Order of two Bloch levels at X in an orthorhombic lattice with space group Pnma

A particle in the infinite continuum has H = −∇² + V, with

V = 0.5 C₁ + 0.6 C₂ − 0.5 C₃
C₁ = cos x cos z
C₂ = sin y sin z
C₃ = sin 2x sin y

The coordinates are the phases bᵢ·r of the cell's reciprocal basis, so ∇² = ∂x² + 1.5∂y² + 2∂z², with energies in units of ħ²b₁²/2m. Reciprocal vectors G = (h, j, l) have integer entries, and |G|² = h² + 1.5j² + 2l².

At Bloch vector k = (1/2, 0, 0), sector A is odd under (x, y, z) → (−x + π, y + π, z + π) and (x, −y + π, z). Sector B is even under (−x + π, −y, z + π) and (−x + π, y + π, z + π). Bound their lowest levels, E_A and E_B, and Δ = E_B − E_A.

Bounds and percentage ranges are rounded outwards (lower limits down, upper ones up). Percentages, and bounds on Δ for this V, come from the printed numbers.

Term by term V ≥ −(0.5×1 + 0.6×1 + 0.5×1) = −1.6, and subdividing the cell proves V ≥ v = −1.21.

Sector A has symmetrized waves of kinetic energy 1.75, 3.75, 3.75, …, of which 16 are needed.

function | kinetic energy t | mean square
f₁ = cos(x/2) cos y + sin(x/2) cos y | 1.75 | 1/2
f₂ = cos(3x/2) cos y − sin(3x/2) cos y | 3.75 | 1/2
f₃ = cos(x/2 + z) cos y − sin(x/2 − z) cos y | 3.75 | 1/2
f₄ = sin(x/2 + z) cos y − cos(x/2 − z) cos y | 3.75 | 1/2
f₅ = cos(3x/2 + z) cos y + sin(3x/2 − z) cos y | 5.75 | 1/2
f₆ = sin(3x/2 + z) cos y + cos(3x/2 − z) cos y | 5.75 | 1/2
f₇ = cos(x/2) sin 2y − sin(x/2) sin 2y | 6.25 | 1/2
f₈ = cos(3x/2) sin 2y + sin(3x/2) sin 2y | 8.25 | 1/2
f₉ = sin(x/2 + z) sin 2y + cos(x/2 − z) sin 2y | 8.25 | 1/2
f₁₀ = cos(x/2 + z) sin 2y + sin(x/2 − z) sin 2y | 8.25 | 1/2
f₁₁ = sin(x/2 + 2z) cos y + cos(x/2 − 2z) cos y | 9.75 | 1/2
f₁₂ = cos(3x/2 + z) sin 2y − sin(3x/2 − z) sin 2y | 10.25 | 1/2
f₁₃ = cos(3x/2 + 2z) cos y − sin(3x/2 − 2z) cos y | 11.75 | 1/2
f₁₄ = cos(5x/2) sin 2y − sin(5x/2) sin 2y | 12.25 | 1/2
f₁₅ = sin(5x/2 + z) sin 2y + cos(5x/2 − z) sin 2y | 14.25 | 1/2
f₁₆ = sin(x/2 + 2z) sin 2y − cos(x/2 − 2z) sin 2y | 14.25 | 1/2

C₁f₁ = (1/4) f₃ − (1/4) f₄ + (1/4) f₅ + (1/4) f₆
C₂f₁ = (1/4) f₉ − (1/4) f₁₀
C₃f₁ = (1/4) f₈ − (1/4) f₁₄
Vf₁ = 0.125 f₃ − 0.125 f₄ + 0.125 f₅ + 0.125 f₆ − 0.125 f₈ + 0.15 f₉ − 0.15 f₁₀ + 0.125 f₁₄
C₁f₃ = (1/4) f₁ + (1/4) f₂ + (1/4) f₁₁ + (1/4) f₁₃
C₂f₃ = (1/4) f₇ + (1/4) f₁₆
C₃f₃ = −(1/4) f₁₂ + (1/4) f₁₅
Vf₃ = 0.125 f₁ + 0.125 f₂ + 0.15 f₇ + 0.125 f₁₁ + 0.125 f₁₂ + 0.125 f₁₃ − 0.125 f₁₅ + 0.15 f₁₆

So f₁ has energy θ = 1.75, and squared couplings (after normalization) w₃ = 0.125² = 0.015625, w₄ = 0.125² = 0.015625, w₅ = 0.125² = 0.015625, w₆ = 0.125² = 0.015625, w₈ = 0.125² = 0.015625, w₉ = 0.15² = 0.0225, w₁₀ = 0.15² = 0.0225 and w₁₄ = 0.125² = 0.015625. Orthogonal to f₁ and f₃, H ≥ t + v ≥ 3.75 − 1.21 = 2.54. So E = 1.6996 is a lower bound if the Schur complement of H − E on f₁ and f₃ is nonnegative. Each other function lowers that by at most the product of its couplings over t + v − E, which leaves 1/2 × [[a, b], [b, c]], with
a = 0.0504 − 0.015625/0.8404 − 0.03125/2.8404 − 0.060625/5.3404 − 0.015625/9.3404 ≥ 0.00778
c = 2.0504 − 0.015625/0.8404 − 0.0225/3.3404 − 0.015625/6.8404 − 0.015625/7.3404 − 0.015625/8.8404 − 0.038125/11.3404 ≥ 2.01552
b = 0.125
As a > 0 and ac ≥ b², E_A ≥ 1.6996. From above, f₁ + u f₃ has energy (1.75 + 0.25 u + 3.75 u²)/(1 + u²), and u = −0.062 gives E_A ≤ 1.7423.

Sector B starts at t = 0.25, 1.75, 2.25, …, of which 18 are needed.

function | t | mean square
g₁ = cos(x/2) + sin(x/2) | 0.25 | 1
g₂ = cos(x/2) sin y − sin(x/2) sin y | 1.75 | 1/2
g₃ = cos(x/2 + z) − sin(x/2 − z) | 2.25 | 1
g₄ = sin(x/2 + z) − cos(x/2 − z) | 2.25 | 1
g₅ = cos(3x/2) sin y + sin(3x/2) sin y | 3.75 | 1/2
g₆ = sin(x/2 + z) sin y + cos(x/2 − z) sin y | 3.75 | 1/2
g₇ = cos(x/2 + z) sin y + sin(x/2 − z) sin y | 3.75 | 1/2
g₈ = cos(3x/2 + z) + sin(3x/2 − z) | 4.25 | 1
g₉ = sin(3x/2 + z) + cos(3x/2 − z) | 4.25 | 1
g₁₀ = cos(x/2) cos 2y + sin(x/2) cos 2y | 6.25 | 1/2
g₁₁ = cos(5x/2) sin y − sin(5x/2) sin y | 7.75 | 1/2
g₁₂ = cos(5x/2 + z) − sin(5x/2 − z) | 8.25 | 1
g₁₃ = cos(x/2 + 2z) + sin(x/2 − 2z) | 8.25 | 1
g₁₄ = cos(x/2 + 2z) sin y − sin(x/2 − 2z) sin y | 9.75 | 1/2
g₁₅ = sin(3x/2 + z) cos 2y + cos(3x/2 − z) cos 2y | 10.25 | 1/2
g₁₆ = sin(3x/2 + 2z) sin y + cos(3x/2 − 2z) sin y | 11.75 | 1/2
g₁₇ = cos(5x/2 + z) cos 2y − sin(5x/2 − z) cos 2y | 14.25 | 1/2
g₁₈ = cos(x/2 + 2z) cos 2y + sin(x/2 − 2z) cos 2y | 14.25 | 1/2

C₁g₁ = (1/4) g₃ − (1/4) g₄ + (1/4) g₈ + (1/4) g₉
C₂g₁ = (1/2) g₆ − (1/2) g₇
C₃g₁ = (1/2) g₅ − (1/2) g₁₁
Vg₁ = 0.125 g₃ − 0.125 g₄ − 0.25 g₅ + 0.3 g₆ − 0.3 g₇ + 0.125 g₈ + 0.125 g₉ + 0.25 g₁₁
C₁g₆ = (1/4) g₂ + (1/4) g₅ + (1/4) g₁₄ + (1/4) g₁₆
C₂g₆ = (1/4) g₁ − (1/4) g₁₀ − (1/4) g₁₃ + (1/4) g₁₈
C₃g₆ = (1/4) g₉ − (1/4) g₁₂ − (1/4) g₁₅ + (1/4) g₁₇
Vg₆ = 0.15 g₁ + 0.125 g₂ + 0.125 g₅ − 0.125 g₉ − 0.15 g₁₀ + 0.125 g₁₂ − 0.15 g₁₃ + 0.125 g₁₄ + 0.125 g₁₅ + 0.125 g₁₆ − 0.125 g₁₇ + 0.15 g₁₈

Here θ = 0.25, and w₃ = 0.125² = 0.015625, w₄ = 0.125² = 0.015625, w₅ = 0.25²/2 = 0.03125, w₆ = 0.3²/2 = 0.045, w₇ = 0.3²/2 = 0.045, w₈ = 0.125² = 0.015625, w₉ = 0.125² = 0.015625 and w₁₁ = 0.25²/2 = 0.03125. Keeping g₁ and g₆, with E = 0.152 below 1.75 − 1.21:
a = 0.098 − 0.03125/0.888 − 0.07625/2.388 − 0.03125/2.888 − 0.03125/6.388 ≥ 0.0151
c = 1.799 − 0.0078125/0.388 − 0.0078125/2.388 − 0.015625/2.888 − 0.01125/4.888 − 0.038125/6.888 − 0.0078125/8.388 − 0.0078125/8.888 − 0.0078125/10.388 − 0.0190625/12.888 ≥ 1.7583
|b| = |0.15 + 0.015625/2.388 + 0.015625/2.888| ≤ 0.162
As a > 0 and ac ≥ b², E_B ≥ 0.152. From above, g₁ + u g₆ has energy (0.25 + 0.3 u + 1.875 u²)/(1 + 0.5 u²), and u = −0.085 gives E_B ≤ 0.238.

So far −1.5903 ≤ Δ ≤ −1.4616, which already puts B lower. Now let P project on a sector's n functions of least kinetic energy, listed above or not. Ritz's upper bound ignores the rest. Schur's lower bound keeps the couplings to them, but lowers V to −1.21 among them. Aronszajn's lowers W = V + 1.21 ≥ 0 to WP(PWP)⁻¹PW, and also bounds the second level, which Temple's inequality needs.

sector | n | Ritz (upper) | Schur | Aronszajn | Temple | (upper − best lower)/splitting | time
A | 1 | 1.750 | 1.689 | 1.692 | 1.574 | 3.8% | 5 ms
A | 4 | 1.735 | 1.710 | 1.710 | 1.675 | 1.6% | 4 ms
A | 11 | 1.7175 | 1.7156 | 1.7156 | 1.7083 | 0.12% | 6 ms
A | 26 | 1.715869 | 1.715846 | 1.715846 | 1.715681 | 0.0015% | 7 ms
B | 1 | 0.250 | 0.148 | 0.155 | −0.492 | 6.2% | 5 ms
B | 5 | 0.235 | 0.167 | 0.171 | 0.090 | 4.2% | 5 ms
B | 12 | 0.1926 | 0.1872 | 0.1873 | 0.1666 | 0.35% | 6 ms
B | 30 | 0.188096 | 0.188002 | 0.188003 | 0.187256 | 0.0061% | 9 ms
B | 70 | 0.18801096 | 0.18801047 | 0.18801047 | 0.18800224 | 3.2×10⁻⁵% | 15 ms

Hence −1.52785853 ≤ Δ ≤ −1.52783504, and B is lower. Among all the levels at this k (uncertified), E_A is shared by bands 5 and 6 and E_B is shared by bands 1 and 2.

First-order perturbation theory gives Δ = −1.5. Second order gives 1.75 − 0.03125/2 − 0.03125/4 − 0.060625/6.5 − 0.015625/10.5 ≈ 1.715747 for A, which is provably too low, by 0.0064% to 0.0080% of |Δ|. For B it gives 0.25 − 0.03125/2 − 0.12125/3.5 − 0.03125/4 − 0.03125/7.5 ≈ 0.187753, which is provably too low, by about 0.017% of |Δ|.

With λV in place of V, the two unrounded second-order sums predict Δ ≈ −1.5 − 0.02799 λ².

λ | predicted | certified Δ
−1 | −1.53 | [−1.53, −1.52]
0.25 | −1.50 | [−1.51, −1.50]
0.5 | −1.51 | [−1.51, −1.50]
1 | −1.53 | [−1.53, −1.52]
2 | −1.61 | [−1.61, −1.60]
4 | −1.95 | [−1.92, −1.91]